Beyond T2 with three-electron density matrices: BrBO with B–O at 1.7 Å, (8e, 8o)

The model geometry is linear, with these bond lengths in Å: B–O 1.20; B–Br 1.84. From there B–O is set to 1.7 Å, the pieces moving rigidly. H is the Coulomb Hamiltonian of 8 electrons in the 8 natural orbitals of a ¹A₁ CASSCF/cc-pVDZ solution, with 20 inner orbitals (11 a₁, 1 a₂, 4 b₁, 4 b₂) kept full. This finite model is defined by its integrals in double precision, and its lower bounds say nothing about the continuum.

Orbitals (C2v labels; main atomic weights):
1 (a₁): σ(B–Br); Br 4p 63%, B 2s 21%
2 (b₁), 3 (b₂): π(B–O); O 2p 82%, B 2p 17%
4 (a₁): σ(B–O); O 2p 62%, B 2s 20%
5 (a₁): σ*(B–O); B 2s 40%, O 2p 34%
6 (b₁), 7 (b₂): π*(B–O, B–Br); B 2p 66%, O 2p 16%, non-valence 13%
8 (a₁): σ*(B–Br); B 2p 36%, Br 4p 30%, non-valence 15%

The determinant Φ with occupations |22220000⟩ lies at −2671.8075 hartree. E is H's lowest singlet eigenvalue, in millihartree (mEh) from there, and −E will be called the correlation energy. How much of the gap that the two-electron conditions leave do the four three-electron conditions close, and which of them matter?

Energy bounds are rounded outwards (lower ones down, upper ones up). The gaps and percentages that follow come from the printed numbers, except the last sentence's shares, which are rounded to add up to 100%.

⟨H⟩ is linear in the one- and two-electron density matrices (the moments), so its minimum under conditions that every state obeys is a lower bound, here certified in interval arithmetic. The minimizing moments are called the optimum. With annihilators a, occupations n = a†a and their total N, ⟨B†B⟩ ≥ 0 for any linear combination B of monomials aa (D), a†a† (Q) or a†a (G). For aaa (T1) or a†aa (T2), the three-electron terms cancel in ⟨B†B + BB†⟩ ≥ 0. The moments are spin-invariant, and obey the sum rules ⟨X(N − 8)⟩ = ⟨XS_z⟩ = 0 for X = 1 or a†a.

Full CI (492 ¹A₁ functions) gives a state Ψ with the leading weights |22220000⟩ 0.885, |22111010⟩ 0.018, |21211100⟩ 0.018, |21120110⟩ 0.018, |22202000⟩ 0.013, |22020020⟩ 0.013. Ψ proves E ≤ −182.239 and is numerically exact, so a lower bound's gap to that is its own slack. With two-electron moments alone:
conditions | E ≥ | gap | gap over −E | seconds
DQG | −197.54 | 15.301 | 8.4% | 0.4
DQG+T1 | −190.93 | 8.691 | 4.8% | 0.7
DQG+T1+T2 | −184.27 | 2.031 | 1.1% | 3.8

T1 and T2 each ask only that a sum of two squares be positive. With three-electron moments as further unknowns, each square can be held positive alone: ⟨B†B⟩ ≥ 0 for B of type aaa (D3) and a†a†a† (Q3), which add up to T1, and a†aa (E3) and a†a†a (F3), which add up to T2. The sum rules, now also with X = a†a†aa, tie the 56 electron triples to the 28 pairs. The unknowns grow from 352 to 4,488, and the new conditions are matrices of these sizes, by spatial symmetry.
operators | a₁ | a₂ | b₁ | b₂
D3, Q3, spin 1/2 | 52 | 32 | 42 | 42
D3, Q3, spin 3/2 | 12 | 16 | 14 | 14
E3, F3, spin 1/2 | 160 | 96 | 128 | 128
E3, F3, spin 3/2 | 64 | 48 | 56 | 56

Each line below adds some of them to DQG+T1+T2. An eigenvalue is the least value of a condition's mean square over B with coefficients of norm 1, and the last column has those below −10⁻⁵ of the conditions left out, at the optimum found. That optimum is uncertified. Its three-electron moments do not enter ⟨H⟩ and need not be unique, so one violated inequality can sometimes be mended at no cost, even where the whole condition cannot.
added | E ≥ | gap over −E | share of the DQG+T1+T2 gap closed | seconds | eigenvalues
D3 and Q3 | −184.27 | 1.1% | 0% | 81 | E3 −0.014, F3 −0.015
E3 | −182.675 | 0.24% | 79% | 86 | D3 −0.00003, Q3 −0.0011, F3 −0.0019
F3 | −182.660 | 0.23% | 79% | 80 | D3 −0.00058, Q3 −0.00008, E3 −0.0015
E3 and F3 | −182.466 | 0.12% | 89% | 79 | D3 −0.00002, Q3 −0.00004
all four | −182.462 | 0.12% | 89% | 81 | –

With D3 and Q3, the optimum violates F3, for example on orbitals 2, 3 [π(B–O)], 4 [σ(B–O)], 5 [σ*(B–O)] and 6, 7 [π*(B–O, B–Br)]. Take B₁ = a†₂↑a†₄↑a₇↓, B₂ = a†₃↑a†₄↑a₆↓ and B₃ = a†₂↑a†₃↑a₅↓.
rounded mean of | Ψ | optimum
B₁†B₁ = (1−n₂↑)(1−n₄↑)n₇↓ = n₇↓ − n₂↑n₇↓ − n₄↑n₇↓ + n₂↑n₄↑n₇↓ | 0.00134 | 0.00053
B₂†B₂ = (1−n₃↑)(1−n₄↑)n₆↓ | 0.00134 | 0.00053
B₃†B₃ = (1−n₂↑)(1−n₃↑)n₅↓ | 0.00134 | 0.00046
B₁†B₂ = −(1−n₄↑)a†₃↑a†₇↓a₆↓a₂↑ | −0.00010 | −0.00031
B₁†B₃ = −(1−n₂↑)a†₃↑a†₇↓a₅↓a₄↑ | 0.00014 | 0.00049
B₂†B₃ = (1−n₃↑)a†₂↑a†₆↓a₅↓a₄↑ | 0.00014 | 0.00049
For B = B₁ + B₂ − B₃, the last column gives ⟨B†B⟩ = 0.00053 + 0.00053 + 0.00046 − 2×0.00031 − 2×0.00049 − 2×0.00049 = −0.00106, against 0.00326 in Ψ. T2 lets this pass, because the optimum's ⟨BB†⟩ is about 2.7, which makes up for it. Imposing this 3×3 block alone gains next to nothing.

With E3, the optimum violates F3, for example on orbitals 1 [σ(B–Br)], 2 [π(B–O)], 5 [σ*(B–O)] and 6 [π*(B–O, B–Br)]. Take B₁ = a†₅↑a†₆↑a₁↓ and B₂ = a†₁↑a†₂↑a₁↓.
rounded mean of | Ψ | optimum
B₁†B₁ = n₁↓(1−n₅↑)(1−n₆↑) = n₁↓ − n₁↓n₅↑ − n₁↓n₆↑ + n₁↓n₅↑n₆↑ | 0.919942 | 0.919172
B₂†B₂ = (1−n₁↑)n₁↓(1−n₂↑) | 0.000102 | 0.000040
B₁†B₂ = n₁↓a†₁↑a†₂↑a₆↑a₅↑ | 0.006516 | 0.006792
In the last column the cross term's size exceeds the Cauchy–Schwarz limit √(0.919172×0.000040) = 0.006064. For B = B₁ − 106B₂, ⟨B†B⟩ = 0.919172 + 11236×0.000040 − 212×0.006792 = −0.071292, against 0.684622 in Ψ. T2 lets this pass, because the optimum's ⟨BB†⟩ is about 12, which makes up for it. Imposing this 2×2 block alone gains next to nothing.

The optima can be compared with Ψ. In this selection, n with no arrow counts both spins, and S is an orbital's spin.
rounded mean of | Ψ | all four | DQG+T1+T2 | DQG
n₁ | 1.981 | 1.981 | 1.981 | 1.975
n₂, n₃ | 1.925 | 1.925 | 1.922 | 1.912
n₄ | 1.922 | 1.922 | 1.919 | 1.910
n₅ | 0.080 | 0.080 | 0.083 | 0.093
n₆, n₇ | 0.075 | 0.076 | 0.078 | 0.088
n₈ | 0.017 | 0.017 | 0.017 | 0.022
a†₅↑a†₅↓a₄↓a₄↑ | −0.120 | −0.120 | −0.122 | −0.120
a†₆↑a†₆↓a₂↓a₂↑ | −0.116 | −0.117 | −0.119 | −0.127
a†₈↑a†₈↓a₁↓a₁↑ | −0.080 | −0.080 | −0.080 | −0.090
S₂·S₆ | −0.024 | −0.024 | −0.023 | −0.023
S₄·S₅ | −0.022 | −0.022 | −0.022 | −0.024

So −182.462 ≤ E ≤ −182.239. The three-electron conditions divide the gap by about 2.031/0.223 = 9.1, for 21 times the run time. What is left is the sum of the certificate's squares in Ψ. In the one found, before rounding, E3 holds 53%, F3 holds 43% and Q3 holds 4%.